6 repelling beads joined by 9 springs

Classical beads a to f move in a plane. Each of the springs ab, ad, bc, bd, be, cd, cf, de, ef has the energy r²/2, and each of the 15 pairs of beads adds −ln r, r being their distance. Springs can cross. Enclose the lowest energy E₀.

Bounds are rounded outwards (lower ones down, upper ones up), the best c down, and energies in other dimensions up. Unless stated otherwise, gaps come from the printed bounds.

For any w > 0, −ln r ≥ m(w) − wr²/2 with m = (1 + ln w)/2, and equality at w = 1/r². Giving each pair a weight w leaves Σ m(w) plus a quadratic form in the positions, with the matrix Ω = L − L(w), where L is the springs' graph Laplacian and L(w) that of the weights. So Ω ⪰ 0 proves E₀ ≥ Σ m(w).

Equal weights. The degrees are 2, 4, 3, 4, 3, 2, and det(λ − L) = λ(λ − 3)²(λ − 5)(λ² − 7λ + 8). Its lowest nonzero root, 1.4384, must cover the eigenvalue 6w of L(w), so w = 0.2397 (rounded down) and E₀ ≥ −3.22.

Paths. There are 9, 5, 1 pairs at graph distances D = 1, 2, 3. Try w = c/D². By Cauchy–Schwarz a pair's r² is at most D times the sum of r² along a shortest path, so it loads each spring there by c/D, shared equally among such paths. The loads, divided by c, are
cf ef: 1 + (4/3)/2 + (1/2)/3 = 1.8333
bc be cd de: 1 + (4/3)/2 + (1/4)/3 = 1.75
ab ad: 1 + 1/2 + (1/2)/3 = 1.6667
bd: 1
Loads up to 1 keep Ω ⪰ 0, so c ≈ 0.5455. The unrounded c gives m ≈ 0.1969, −0.4962, −0.9017 and E₀ ≥ −1.62. Testing Ω directly allows c = 0.6143, for −0.72.

Free weights. E is convex in the Gram matrix of the beads, so its minimum in 5 dimensions is easy to find, and its unrounded distances give the best w, here rounded down.
pairs | D | r | w | m | r in 2D
ab ad | 1 | 1.320 | 0.574 | 0.2224 | 1.31
bc be cd de | 1 | 1.334 | 0.561 | 0.2110 | 1.17–1.51
bd | 1 | 0.801 | 1.55 | 0.7191 | 0.75
cf ef | 1 | 1.370 | 0.532 | 0.1844 | 1.36
ac ae | 2 | 2.439 | 0.168 | −0.3919 | 2.48
bf df | 2 | 2.332 | 0.183 | −0.3491 | 2.38
ce | 2 | 1.304 | 0.587 | 0.2336 | 1.24
af | 3 | 3.555 | 0.0791 | −0.7685 | 3.61
Ω has the diagonal 0.437, 0.571, 0.591, 0.571, 0.591, 0.491, and exact elimination finds only the positive pivots 0.437, 0.156, 0.04, 0.005, 0.005. So E₀ ≥ 0.359. Weights of 14 digits (<0.01 s) give 0.372, and with the best of 150 descents in 2D,
0.372 ≤ E₀ ≤ 0.450.

Relative to the spring energy, which the virial theorem fixes at 7.5, the gap is 49% with equal weights, 28% with paths, 16% with the best c and 1.0% with free weights. The relaxed optimum spans 3 dimensions (numerically), with Σx² = 7.52, 0.851, 0.321 along its principal axes. The trial has Σx² = 7.81, 1.05. Of the gap, from unrounded values, 1.3% is the quadratic form Ω, and the tangents lose 98.7%, led by the rows of bc (87.6%), bd (5.6%) and ce (3.3%). The best energies found in 1D (1.575) and in 3D (0.373) obey the same bound.